Local-energy lower bounds in the S sector of charges −1, −1, +4 with masses 4, 1, 3

Particles 1, 2 and 3 have charges −1, −1, +4 and masses 4, 1, 3, and move in continuous space. With ħ = 1,
H = p₁²/8 + p₂²/2 + p₃²/6 − 4/r₁ − 4/r₂ + 1/r₁₂,
where r₁ and r₂ are measured from particle 3 and p₃ = −p₁ − p₂.
The S sector has L = 0 and even parity. Its continuum starts at E∞ = −96/7, the 1s energy of the pair (1, 3), whose reduced mass is 12/7. Bound the bottom E₁ of its spectrum from below without knowing any higher level, with gaps relative to the binding energy B = E∞ − E₁.

Bounds and the final range are rounded outwards (lower ends down, upper ends up). Gaps come from the printed numbers.

Barta's inequality. Take φ = exp(−S), which needn't be normalizable. Writing ψ = φf gives ⟨H⟩ = ∫ |φ|² Σᵢ|∇ᵢf|²/(2mᵢ) + ⟨Hφ/φ⟩, so E₁ is at least the infimum of the local energy Hφ/φ = V + Σᵢ(ΔᵢS − |∇ᵢS|²)/(2mᵢ). The poles of the potential V cancel if S's slope in each distance is exactly that pair's reduced mass times its attraction, here (12/7) × 4, 0.75 × 4 and −0.8 × 1. That gives S₀ = (48/7)r₁ + 3r₂ − 0.8r₁₂ and, with θᵢ the angle at particle i,
Hφ/φ = −704/35 + (48/35) cos θ₁ + 2.4 cos θ₂ − (48/7) cos θ₃.
This is least on a straight line, since a stationary triangle would need all three cosines' coefficients to share a strict sign. With particle 1, 2 or 3 in the middle it is −908/35, −28 or −332/35, so E₁ ≥ −28. Dropping the repulsion and p₃² gives −40, which is worse. From above, 126 Hylleraas terms give E₁ ≤ −17.6488, which sets the scale B ≈ 3.935.

Cubic corrections. Take S = S₀ + P/(ℓ² + r₁² + r₂²) with ℓ = 0.7, where the cubic P leaves those slopes unchanged wherever two particles meet. Hφ/φ is concave in P, so the best P solves a convex problem. Its terms were dropped one at a time, always the one least missed on a sample of triangles. The table admits them in the reverse order, and gives the best bound so far:
term added | E₁ ≥ | gap/B
r₁₂² | −28 | 2.6
r₁³ | −27.63 | 2.5
r₂³ | −23.13 | 1.4
r₂(r₁² − r₁₂²) | −21.73 | 1.0
r₁(r₂² − r₁₂²) | −21.72 | 1.0
[r₁r₂(r₁ + r₂ − r₁₂) + r₁₂(r₁² + r₂²)/2] | −21.61 | 1.0
r₁₂³ | −20.49 | 0.72
r₁² | −20.16 | 0.64
r₁₂(r₁² − r₂²) | −20.14 | 0.63
r₂² | −20.08 | 0.62
With all the terms, ℓ = 0.09 gives −21.9, ℓ = 0.3 gives −20.6 and ℓ = 2 gives −21.47.

Certificates. Clearing denominators turns Hφ/φ − E into a polynomial of degree 11, and its Bernstein coefficients are checked to be nonnegative on boxes of size and shape that cover all triangles, however large. With P's coefficients rounded, which can cost a little,
P = 1.1r₁₂² − 2.4r₁³ − 1.9r₂³ proves E₁ ≥ −23.39;
P = 1.1r₁₂² − 1.9r₁³ − r₂³ − 0.58r₂(r₁² − r₁₂²) proves E₁ ≥ −21.79;
P = 0.464r₁² + 1.11r₁₂² − 2.76r₁³ − 1.64r₂³ − 0.917r₁₂³ − 1.05r₁(r₂² − r₁₂²) − 1.36r₂(r₁² − r₁₂²) + 1.54[r₁r₂(r₁ + r₂ − r₁₂) + r₁₂(r₁² + r₂²)/2] proves E₁ ≥ −20.17. On a few triangles, the local energy of S₀ compares as follows with that for the last P, whose three parts use the unrounded slopes:
r₁, r₂, r₁₂ | Hφ/φ for S₀ | S's three slopes | V | terms linear in S | quadratic term | Hφ/φ
0.2, 0.4, 0.4 | −19.4 | 6.73, 2.20, 0.768 | −27.5 | 27.9 | −19.9 | −19.5
0.2, 1, 0.8 | −25.9 | 6.91, 1.04, 1.17 | −22.8 | 23.1 | −17.1 | −16.8
0.2, 1, 1.2 | −9.5 | 6.92, 1.03, 1.14 | −23.2 | 21.7 | −16.3 | −17.8
0.4, 0.2, 0.2 | −28.0 | 5.75, 2.89, 0.130 | −25.00 | 28.66 | −20.54 | −16.88
0.4, 0.6, 0.8 | −15.4 | 6.06, 1.80, 1.20 | −15.4 | 11.7 | −16.0 | −19.7
0.4, 2, 2 | −18.3 | 6.93, 0.945, 0.913 | −11.5 | 11.0 | −16.4 | −16.9
1, 0.4, 0.8 | −24.1 | 3.96, 3.17, 0.923 | −12.7500 | 14.0776 | −14.4642 | −13.1366
1.2, 1.6, 2 | −17.4 | 5.28, 1.81, 0.827 | −5.33 | 3.18 | −12.60 | −14.75

What holds the cubic bound down at ℓ = 0.7. The dual optimum (uncertified) is a distribution over the triangles where Hφ/φ is least. Each row merges nearby triangles and shows the heaviest:
weight | r₁, r₂, r₁₂
49% | 0.295, 0.525, 0.687
25% | 0.044, 0.366, 0.322 (flat)
9% | 0.259, ≈ 0, 0.259 (flat)
5% | infinitely large, as 1.00 : 1.00 : ≈ 0 (flat)
4% | infinitely large, as 1.00 : 0.60 : 0.40 (flat)
4% | 0.164, 0.164, ≈ 0 (flat)
4% | all others

Higher degrees. Take S = S₀ + P/(ℓ² + r₁² + r₂²)ⁿ, with P of degree 2n + 1 and ℓ from a coarse scan:
n | coefficients | ℓ | E₁ ≥ | gap/B | seconds
1 | 10 | 0.7 | −20.08 | 0.62 | 0.9
2 | 40 | 0.3 | −17.958 | 0.079 | 5
3 | 98 | 0.3 | −17.6947 | 0.012 | 50
So −17.6947 ≤ E₁ ≤ −17.6488. The binding energy lies between 3.9345 and 3.9805.